Band minimum with Rashba spin–orbit coupling and a Zeeman term, in a hexagonal lattice with plane group p3m1

A spin-½ particle in the infinite plane has H = p² + 0.3 p₁σy − 0.3 p₂σx + 0.05 σz + V, where p₁ and p₂ are the components of −i∇ along ∇x and across it (on the side of ∇y), and

V = −0.3 C₁ − 0.2 C₂
C₁ = cos x + cos y + cos(x − y)
C₂ = sin 2x − sin 2y − sin(2x − 2y)

The coordinates are the phases bᵢ·r of the cell's reciprocal basis, so ∇² = ∂x² + ∂x∂y + ∂y², with energies in units of ħ²b₁²/2m. Reciprocal vectors G = (h, j) have integer entries, and |G|² = h² + hj + j². Bound its least energy E₁ over all Bloch vectors.

Bounds are rounded outwards (lower ones down, upper ones up), and squared distances are rounded up. Percentages come from the printed numbers.

Term by term V ≥ −(0.3×3 + 0.2×3) = −1.5, and subdividing the cell proves V ≥ v = −0.901. First bound E₀, the least energy of p² + V, whose eigenfunction is positive and so fully symmetric.

function | t = p² | mean square
f₁ = 1 | 0 | 1
f₂ = cos x + cos y + cos(x − y) | 1 | 3/2
f₃ = sin x − sin y − sin(x − y) | 1 | 3/2
f₄ = cos(2x − y) + cos(x − 2y) + cos(x + y) | 3 | 3/2
f₅ = cos 2x + cos 2y + cos(2x − 2y) | 4 | 3/2
f₆ = sin 2x − sin 2y − sin(2x − 2y) | 4 | 3/2
f₇ = sin(3x − 2y) − sin(3x − y) + sin(2x − 3y) − sin(2x + y) − sin(x − 3y) + sin(x + 2y) | 7 | 3
f₈ = sin 3x − sin 3y − sin(3x − 3y) | 9 | 3/2

C₁f₁ = f₂
C₂f₁ = f₆
Vf₁ = −0.3 f₂ − 0.2 f₆
C₁f₂ = (3/2) f₁ + f₂ + f₄ + (1/2) f₅
C₂f₂ = (1/2) f₃ − (1/2) f₇ + (1/2) f₈
Vf₂ = −0.45 f₁ − 0.3 f₂ − 0.1 f₃ − 0.3 f₄ − 0.15 f₅ + 0.1 f₇ − 0.1 f₈

Orthogonal to f₁ and f₂, p² + V ≥ t + v ≥ 1 − 0.901 = 0.099. So E = −0.187 is a lower bound if the Schur complement of p² + V − E on f₁ and f₂ is nonnegative. Each other function lowers that by at most the product of its couplings over t + v − E, which leaves [[a, b], [b, c]], with
a = 0.187 − 0.06/3.286 ≥ 0.1687
c = 1.3305 − 0.015/0.286 − 0.135/2.286 − 0.03375/3.286 − 0.03/6.286 − 0.015/8.286 ≥ 1.2021
b = −0.45
As a > 0 and ac ≥ b², E₀ ≥ −0.187. From above, f₁ + u f₂ has energy (−0.9 u + 1.05 u²)/(1 + 1.5 u²), and u = 0.35 gives E₀ ≤ −0.157. More functions give −0.17687 ≤ E₀ ≤ −0.17686.

Without V the least energy is min [p² − √(0.09 p² + 0.0025)] = −0.05, so E₁ ≥ −0.9510. Multiplying the minimizing spinor plane wave by that eigenfunction gives E₁ ≤ E₀ − 0.05 ≤ −0.2268. Completing squares, H = (p₁ + 0.15σy)² + (p₂ − 0.15σx)² − 0.045 + 0.05σz + V. A gauge field, even a matrix one, can't bring the kinetic energy below that of the spinor's modulus, so this diamagnetic inequality gives E₁ ≥ E₀ − 0.045 − 0.05 ≥ −0.2719. Or give a share s of p² to the spin terms and the rest to V, and add the two parts' least energies. These rows include the best of s = 0.1, 0.2, …, 0.9:

s | spin part ≥ | lattice part ≥ | E₁ ≥
0.1 | −0.2278 | −0.1967 | −0.4245
0.3 | −0.0834 | −0.2493 | −0.3327
0.5 | −0.0589 | −0.3271 | −0.3860

V's symmetries, with the spin turned to match and time reversed for each reflection, leave 1/6 of the zone, a triangle with corners Γ = (0, 0), K′ = (2/3, −1/3) and K = (1/3, 1/3). Keep 146 spinor waves, and use H ≥ p² − 0.3 |p| − 0.951 on the rest, with |p| ≥ |G| − max |k|, in a Schur complement at energy 0.4, to get a lower matrix. Cut the domain into cells, and let μ be the lower matrix's least eigenvalue at k, which is at most the lowest band there. For any point c, μ − |k − c|² is concave in k, so its least value at the corners bounds the whole cell. With rounded entries, eight triangles give E₁ ≥ −0.2470:

corners | μ there | c | squared distance to c | least difference
Γ, (1/6, −1/12), (1/12, 1/12) | −0.2422, −0.2375, −0.2375 | (0.06, 0) | 0.0036, 0.0095, 0.0095 | −0.2470
(1/12, 1/12), (1/6, −1/12), (1/6, 1/6) | −0.2375, −0.2375, −0.2198 | (0.17, 0.01) | 0.0066, 0.0091, 0.0241 | −0.2466
(1/6, −1/12), (1/3, −1/6), (1/6, 1/6) | −0.2375, −0.2201, −0.2198 | (0.18, 0) | 0.0083, 0.0258, 0.0258 | −0.2459
(1/6, 1/6), (1/3, −1/6), (1/3, 1/12) | −0.2198, −0.2201, −0.2026 | (0.25, 0) | 0.0209, 0.0209, 0.0209 | −0.2410
(1/6, 1/6), (1/3, 1/12), K | −0.2198, −0.2026, −0.1800 | (0.21, 0.21) | 0.0057, 0.0157, 0.0457 | −0.2257
(1/3, −1/6), (1/2, 0), (1/3, 1/12) | −0.2201, −0.1896, −0.2026 | (0.36, −0.09) | 0.0087, 0.0403, 0.0262 | −0.2299
(1/3, −1/6), K′, (1/2, 0) | −0.2201, −0.1821, −0.1896 | (0.42, −0.15) | 0.0093, 0.0493, 0.0409 | −0.2314
(1/3, 1/12), (1/2, 0), K | −0.2026, −0.1896, −0.1800 | (0.36, 0.15) | 0.0070, 0.0211, 0.0295 | −0.2107

Ritz's value at Γ gives E₁ ≤ −0.242107. The slack is the distance to the best upper bound, as a share of E₀ − E₁ ≈ 0.0652. Now bisect the worst cell repeatedly, each half keeping its parent's bound if that is better. Here the corner values and distances aren't rounded.

method | E₁ ≥ | slack | time
diamagnetic | −0.2719 | 46% | –
sharing, s = 0.3 | −0.3327 | 139% | –
one triangle | −0.3163 | 114% | 30 ms
eight triangles | −0.2463 | 6.4% | 0.3 s
30 triangles | −0.242161 | 0.083% | 1.2 s
120 triangles | −0.242108 | 0.0015% | 4.8 s

So −0.242108 ≤ E₁ ≤ −0.242107. The spin terms gain between 1.30 and 1.31 times what they do without V. At other couplings:

spin–orbit terms times | E₀ − E₁ | without V | a near-best k
0.5 | [0.0536, 0.0537] | 0.0500 | (0, 0)
1 | [0.0652, 0.0653] | 0.0500 | (0, 0)
1.5 | [0.0901, 0.0903] | 0.0630 | (0.21, −0.10)